Sturmian bounds for BeHeH₄⁹⁺ as a piece of the body-centred cubic lattice

Nuclei 1–6, of charges 1, 2, 1, 1, 1, 4, are fixed at (0,0,1), (1,1,0), (2,0,1), (3,1,0), (3,1,2) and (4,2,1), in units of 0.5/√3. An electron in ℝ³, at distances r₁, …, r₆ from them, has H = −½Δ − 1/r₁ − 2/r₂ − 1/r₃ − 1/r₄ − 1/r₅ − 4/r₆ in atomic units. We enclose its ground energy E.

Bounds are rounded outwards (lower ones down, upper ones up), and the ratios Mv/v up for E's lower bound and down for its upper one. Gaps and percentages of −E come from the printed bounds.

The point group is C₁, and no two sites are equivalent. The table gives the distances Rᵢⱼ, the potential of the other charges Zⱼ, and ⟨H⟩ (rounded up) in each nucleus's own 1s orbital. Distances, overlaps and matrices are shown rounded, but used unrounded.
site | to 1 | to 2 | to 3 | to 4 | to 5 | to 6 | Σ Zⱼ/Rᵢⱼ | 1s energy
1 | 0 | 0.5 | 0.577 | 0.957 | 0.957 | 1.29 | 10.9 | −7.21
2 | 0.5 | 0 | 0.5 | 0.577 | 0.816 | 0.957 | 11.1 | −11.2
3 | 0.577 | 0.5 | 0 | 0.5 | 0.5 | 0.816 | 14.6 | −8.11
4 | 0.957 | 0.577 | 0.5 | 0 | 0.577 | 0.5 | 16.2 | −8.33
5 | 0.957 | 0.816 | 0.5 | 0.577 | 0 | 0.5 | 15.2 | −8.17
6 | 1.29 | 0.957 | 0.816 | 0.5 | 0.5 | 0 | 8.09 | −15.8
Site 6 gives E ≤ −15.8, and merging all 10 units of charge gives E ≥ −50.

In the inner product of −½Δ + k²/2, k/rᵢ = Σₙ Pᵢₙ/n, where Pᵢₙ projects on the n² Sturmians of shell n about site i (hydrogen orbitals, all with exponent k). So H ≥ −k²/2 exactly when K = Σ ZᵢPᵢₙ/n is at most k (Birman–Schwinger). Past shell N, replacing 1/n by 1/(N+1) raises K and gives a lower bound on E, while replacing it by 0 gives an upper bound. As Σₙ Pᵢₙ = 1, either leaves a finite matrix.

For N = 1, K ≤ 5 + ½Σ ZᵢPᵢ₁, and that sum's nonzero eigenvalues are those of Mᵢⱼ = S(Rᵢⱼ)Zⱼ, with the overlap S(R) = (1+kR)e^(−kR). For a positive v, the top one lies between the least and greatest (Mv)ᵢ/vᵢ (Collatz–Wielandt). At k = 7.1, S(0.5) = 0.131, S(0.577) = 0.085, S(0.816) = 0.021, S(0.957) = 0.0087 and S(1.29) = 0.0011. Here are M and a v:
M | 1 | 2 | 3 | 4 | 5 | 6 | v | Mv/v
1 | 1 | 0.261 | 0.085 | 0.009 | 0.009 | 0.004 | 1 | 1.372
2 | 0.131 | 2 | 0.131 | 0.085 | 0.021 | 0.035 | 1 | 2.437
3 | 0.085 | 0.261 | 1 | 0.131 | 0.131 | 0.083 | 1 | 1.773
4 | 0.009 | 0.169 | 0.131 | 1 | 0.085 | 0.523 | 1 | 2.439
5 | 0.009 | 0.041 | 0.131 | 0.085 | 1 | 0.523 | 1 | 2.311
6 | 0.001 | 0.017 | 0.021 | 0.131 | 0.131 | 4 | 2 | 4.151
So K ≤ 5 + 4.151/2 ≤ 7.1, and E ≥ −25.205.
For the upper bound, K ≥ Σ ZᵢPᵢ₁. At k = 4.4, S(0.5) = 0.355, S(0.577) = 0.279, S(0.816) = 0.126, S(0.957) = 0.077 and S(1.29) = 0.023. Here are M and a v:
M | 1 | 2 | 3 | 4 | 5 | 6 | v | Mv/v
1 | 1 | 0.709 | 0.279 | 0.077 | 0.077 | 0.091 | 0 | –
2 | 0.355 | 2 | 0.355 | 0.279 | 0.126 | 0.309 | 1 | 4.400
3 | 0.279 | 0.709 | 1 | 0.355 | 0.355 | 0.506 | 1 | 5.150
4 | 0.077 | 0.558 | 0.355 | 1 | 0.279 | 1.418 | 2 | 4.572
5 | 0.077 | 0.253 | 0.355 | 0.279 | 1 | 1.418 | 2 | 4.419
6 | 0.023 | 0.154 | 0.126 | 0.355 | 0.355 | 4 | 4 | 4.424
So K reaches 4.400 ≥ 4.4, and E ≤ −9.68.

More shells, with k tuned, give these bounds in interval arithmetic.
N | functions | tail 10/(N+1) | lower | upper | gap/(−E) | time
1 | 6 | 5 | −24.7 | −9.8 | 90% | 20 ms
2 | 30 | 10/3 | −19.2 | −13.0 | 38% | 20 ms
3 | 84 | 5/2 | −17.6 | −15.0 | 16% | 30 ms
4 | 180 | 2 | −17.1 | −15.8 | 7.9% | 50 ms
6 | 546 | 10/7 | −16.73 | −16.32 | 2.5% | 0.2 s
8 | 1224 | 10/9 | −16.65 | −16.46 | 1.2% | 1.4 s
9 | 1710 | 1 | −16.64 | −16.49 | 0.91% | 2.7 s
From N = 6 to 9 the gap falls like N^−2.5. The upper bound passes site 6's −15.8 by N = 6. An uncertified Ritz calculation in 321 Gaussians gives −16.58.

A cut only misprices the weight beyond it. Here, uncertified, are the N = 9 trial state's weights ⟨Pᵢₙ⟩ in percent, the Gaussians' ⟨1/rᵢ⟩ = −∂E/∂Zᵢ, and the same derivative of the N = 2 lower bound.
site | n=1 | 2 | 3 | 4 | 5 | 6 | n>6 | ⟨1/rᵢ⟩ | at N=2
1 | 0.6 | 4.4 | 14.0 | 23.9 | 22.6 | 11.5 | 23.0 | 0.919 | 1.85
2 | 4.6 | 14.5 | 27.9 | 25.5 | 10.4 | 5.3 | 11.8 | 1.30 | 1.90
3 | 7.7 | 24.6 | 31.8 | 17.6 | 6.2 | 3.7 | 8.4 | 1.55 | 1.97
4 | 24.2 | 44.0 | 20.2 | 4.7 | 2.3 | 1.2 | 3.4 | 2.28 | 2.44
5 | 20.1 | 45.0 | 23.4 | 4.2 | 2.6 | 1.3 | 3.4 | 2.18 | 2.42
6 | 75.0 | 18.8 | 4.8 | 0.9 | 0.2 | 0.1 | 0.2 | 3.69 | 5.40
So ⟨−½Δ⟩ ≈ −16.58 + 0.919 + 2×1.30 + 1.55 + 2.28 + 2.18 + 4×3.69 ≈ 7.7. Cutting only some sites from 6 shells to 2 drops the lower bound from −16.73 to −17.50 for {2} (4.7% of −E), −17.29 for {1} (3.4%), −16.99 for {3} (1.6%), −16.83 for {4} (0.61%), −16.83 for {5} (0.61%) and −16.76 for {6} (0.18%).

Taking one nucleus away, with the others fixed, releases its repulsion less the rise in E:
removed | N | new E | repulsion lost | net energy released
1 | 8 | [−15.74, −15.59] | [10.91, 10.92] | [9.86, 10.17]
2 | 10 | [−14.188, −14.102] | [22.26, 22.27] | [19.72, 19.97]
3 | 8 | [−15.17, −14.97] | [14.63, 14.64] | [12.96, 13.32]
4 | 8 | [−14.48, −14.27] | [16.24, 16.25] | [13.87, 14.24]
5 | 8 | [−14.57, −14.37] | [15.22, 15.23] | [12.95, 13.31]
6 | 8 | [−8.592, −8.579] | [32.35, 32.36] | [24.28, 24.47]
Losing nucleus 6 provably releases most among these.